Hydrogen in a hard sphere with a rhombic field and a magnetic field

In atomic units and without spin, H = ½(p + A)² − 1/r + 0.05(x² − y²), with A = 0.25(−y, x, 0), in the continuum ball r < 4, with ψ = 0 at its wall. Enclose E, the lowest level with L_z ≡ 0 mod 2 and even parity in z. Levels are counted within that sector.

Bounds are rounded outwards (lower ones and floors down, upper ones up). Gaps come from the printed numbers.

Split off U = 0.05(x² − y²) + 0.03125(x² + y²), which is at least −0.8 in the ball. The rest, including 0.25L_z, separates, and local energies bound its first levels:
level | orbital (m) | at least | with U = −0.8
1 | 1s | −0.4833 | −1.2833
2 | 3d (−2) | 0.1213 | −0.6787
3 | 2s | 0.4202 | −0.3798
4 | 3d (0) | 0.6213 | −0.1787
5 | 5g (−4) | 0.7299 | −0.0701
6 | 3d (2) | 1.1213 | 0.3213

Try f = (4 − r)Y(0, 0), where Y(ℓ, m) are normalized spherical harmonics with Condon–Shortley signs.
  (x² − y²)Y(0, 0) = r²[(√30/15)Y(2, 2) + (√30/15)Y(2, −2)], and ⟨r²⟩ = 32/7.
  (x² + y²)Y(0, 0) = r²[(2/3)Y(0, 0) − (2√5/15)Y(2, 0)], and ⟨r²⟩ = 32/7.
With ⟨½p²⟩ = 5/16 and ⟨1/r⟩ = 5/8, E ≤ 0.3125 − 0.625 + 2/21 ≤ −0.2172, and the variance is 0.2416. Temple's bound E ≥ ⟨H⟩ − variance/(ρ − ⟨H⟩) needs a floor ρ under level 2 but above ⟨H⟩, and −0.6787 is too low.

To raise it, replace U by sU − 0.8(1 − s), so that every level rises with s. A floor ρ for one level then stays valid at larger s. There, each negative root of (H − ρ)v = μ(H − ρ)²v in a basis gives a floor ρ + 1/μ for one of the levels below (Lehmann). With 280 polynomials, and each s chosen beforehand from their Ritz values:
s | floor used | new floors, from level 1 | seconds, given the matrices
0.35 | 0.3213 for level 6 | −0.9879, −0.3475, −0.0589, 0.1357, 0.2884 | 0.03
0.5 | 0.2884 for level 5 | −0.8620, −0.2117, 0.0783, 0.2705 | 0.03
0.65 | 0.2705 for level 4 | −0.7363, −0.0790, 0.2149 | 0.03
0.95 | 0.2149 for level 3 | −0.4858, 0.1786 | 0.02
With ρ = 0.1786 as the floor for level 2, the single function f gives about −0.21726 − 0.2416/0.3959, so E ≥ −0.83. Two orthogonal functions, each normalized, do better:
function | row of H | row of H² | coefficient
(4 − r)Y(0, 0) | −0.217, 0.394 | 0.2888, 0.1170 | 5
(4 − r)(r − 2)Y(0, 0) | 0.394, 0.549 | 0.1170, 1.2187 | −1
That mixture has ⟨H⟩ ≈ −8.816/26 ≈ −0.339, ⟨H²⟩ ≈ 7.2687/26 ≈ 0.2796 and variance 0.165, so −0.66 ≤ E ≤ −0.33.

Lehmann's lower bound is Temple's for the best mixture. Here it and Ritz's upper bound use polynomials in r, x, y and z that vanish at the wall, and Δ ≈ 0.665 is the distance to level 2.
degree | functions | Lehmann from 0.1786 | Ritz | gap/Δ | seconds, given the matrices
1 | 1 | −0.83 | −0.21 | 0.93 | 0.004
2 | 2 | −0.66 | −0.38 | 0.42 | 0.004
3 | 6 | −0.521 | −0.436 | 0.13 | 0.004
4 | 10 | −0.4511 | −0.4436 | 0.011 | 0.005
5 | 19 | −0.44453 | −0.44408 | 6.8e-4 | 0.004
7 | 44 | −0.4441261 | −0.4441217 | 6.6e-6 | 0.006
9 | 85 | −0.444122250 | −0.444122217 | 5.0e-8 | 0.008
The first floor, −0.6787, is below E itself.

The best function has ⟨x² − y²⟩ ≈ −0.223 (f has 0) and ⟨x² + y²⟩ ≈ 1.41 (f has 3.05), and its largest weights are 0.9933 on Y(0, 0), 0.0054 on Y(2, −2), 9.3e-4 on Y(2, 2), 3.0e-4 on Y(2, 0) and 6.1e-5 on Y(4, −4) (uncertified).

Scaling the applied fields:
factor | steps in s | level 2's floor before | after | lower | upper
0.1 | 0 | 0.3402 | 0.3402 | −0.482854 | −0.482852
0.3 | 2 | 0.1802 | 0.3460 | −0.479572 | −0.479571
0.7 | 3 | −0.2887 | 0.3049 | −0.463587 | −0.463585
1 | 4 | −0.6787 | 0.1786 | −0.444123 | −0.444122
1.3 | 6 | −1.0687 | 0.1537 | −0.419181 | −0.419179